41 particles with the logarithmic repulsion −ln r in a periodic 2D cell

41 identical classical particles lie in a periodic cell of area 41, which is a 60° rhombus. They and their images interact by v(r) = −ln r, in a uniform neutralizing background. Enclose e₀, the least value of the energy per particle e.

Bounds, including those on the frustration, are rounded outwards (lower ones down, upper ones up). Gaps come from the printed bounds.

The edges are 6.881, 6.881, and the wave exp(2πik·x) with indices (n₁ n₂) has k² = q/35.507, where q = n₁² + n₂² − n₁n₂. Take Ewald's split v = s + w with s = ½E₁(πr²), and let a hat denote the Fourier transform. Then e = b + ½ Σ s(r) + ½ Σ m ŵ(k). The first sum is over a particle's partners and images, averaged over particles, and the second over k ≠ 0, with m = |Σ exp(2πik·x)|²/1681. The constant is b = [−ŝ(0) − w(0)]/2 = −0.680486. Both sums are nonnegative, so e₀ ≥ −0.6805.

A Bravais lattice fits if its reciprocal basis has integer indices with determinant ±41. The best found are:
basis | q | first three r (partners) | ½ Σ s | ½ Σ m ŵ | e, at most
(4 7) (7 2) | 37, 39 | 1.021 (2), 1.048 (2), 1.175 (2) | 0.00959 | 0.01190 | −0.65899
(1 6) (7 1) | 31, 43 | 0.934 (2), 1.1 (2), 1.267 (2) | 0.012035 | 0.015325 | −0.65312
(1 5) (9 4) | 21, 61 | 0.769 (2), 1.311 (2), 1.434 (2) | 0.0303 | 0.0426 | −0.6075
(3 −2) (7 9) | 19, 67 | 0.732 (2), 1.374 (2), 1.463 (2) | 0.03871 | 0.05577 | −0.5860
None of 304 numerical descents beats the first.

Following Delsarte and Yudin, move a function g(x) = Σ g_k cos(2πk·x)/41 from the first sum to the second. Both stay nonnegative if g lies below s summed over images and g_k ≥ −ŵ(k), and the bound rises by [g₀ − g(0)]/2. Linear programs find g, and Taylor bounds on boxes prove the inequality. Gaps are relative to the 0.0215 between b and the upper bound. Unused waves have g_k = 0, so their ½ Σ m ŵ is dropped, which is listed for the best trial on the same scale. The relaxed (dual) optimum can give an unused wave an impossible m ≤ −0.002, and the first with k² < 5.5 is named.
q up to | waves | lower bound | gap | dropped | violated | seconds
9 | 36 | −0.6794 | 95% | 55% | m(4 2) = −0.25 | 0.1
21 | 84 | −0.6733 | 67% | 55% | m(5 5) = −0.36 | 0.2
39 | 150 | −0.6696 | 49% | 7.1% | m(7 7) = −0.093 | 0.3
79 | 294 | −0.66052 | 7.1% | under 0.1% | m(9 9) = −0.041 | 0.3
117 | 432 | −0.66034 | 6.3% | under 0.1% | m(12 10) = −0.015 | 0.6
175 | 648 | −0.66034 | 6.3% | under 0.1% | m(15 11) = −0.032 | 0.7
So −0.66034 ≤ e₀ ≤ −0.65899.

Some waves of the best certificate, with m averaged over those related by symmetry (uncertified; 0 means zero within the solvers' tolerance):
indices | number | q | k | ŵ | ŵ + g_k | m, relaxed | m, trial
(1 1) | 6 | 1 | 0.168 | 5.17 | 5.17 | 0 | 0
(2 1) | 6 | 3 | 0.291 | 1.44 | 1.44 | 0 | 0
(2 2) | 6 | 4 | 0.336 | 0.992 | 0.983 | 0 | 0
(4 4) | 6 | 16 | 0.671 | 0.0857 | 0.0689 | 0 | 0
(5 3) | 12 | 19 | 0.732 | 0.0554 | 0.0400 | 0 | 0
(5 4) | 12 | 21 | 0.769 | 0.0420 | 0.0270 | 0 | 0
(5 5) | 6 | 25 | 0.839 | 0.0247 | 0.0117 | 0 | 0
(6 3) | 6 | 27 | 0.872 | 0.0192 | 0.00804 | 0 | 0
(6 4) | 12 | 28 | 0.888 | 0.0169 | 0.00626 | 0 | 0
(6 5) | 12 | 31 | 0.934 | 0.0117 | 0.00254 | 0 | 0
(6 6) | 6 | 36 | 1.007 | 0.00649 | 0.00016 | 0 | 0
(7 4) | 12 | 37 | 1.021 | 0.00578 | 0.00012 | 0 | 0.17
(7 5) | 12 | 39 | 1.048 | 0.00460 | 0 | 0.24 | 0.17
(7 6) | 12 | 43 | 1.100 | 0.00293 | 0 | 0.24 | 0
(8 4) | 6 | 48 | 1.163 | 0.00168 | 0 | 0.033 | 0
(7 7) | 6 | 49 | 1.175 | 0.00151 | 0.00051 | 0 | 0
(8 5) | 12 | 49 | 1.175 | 0.00151 | 0.00018 | 0 | 0.17
(8 6) | 12 | 52 | 1.210 | 0.00109 | 0.00051 | 0 | 0
(8 7) | 12 | 57 | 1.267 | 0.000640 | 0.0011 | 0 | 0
(9 5) | 12 | 61 | 1.311 | 0.000420 | 0.00054 | 0 | 0
Over all waves, and from unrounded values, the trial's ½ Σ (ŵ + g_k) m is 37% of the gap, with 14% from (8 5), and its pairs' s − g is the rest.

The infinite triangular crystal has e = −0.660559. This cell provably frustrates it, by between 0.00021 and 0.0016 per particle.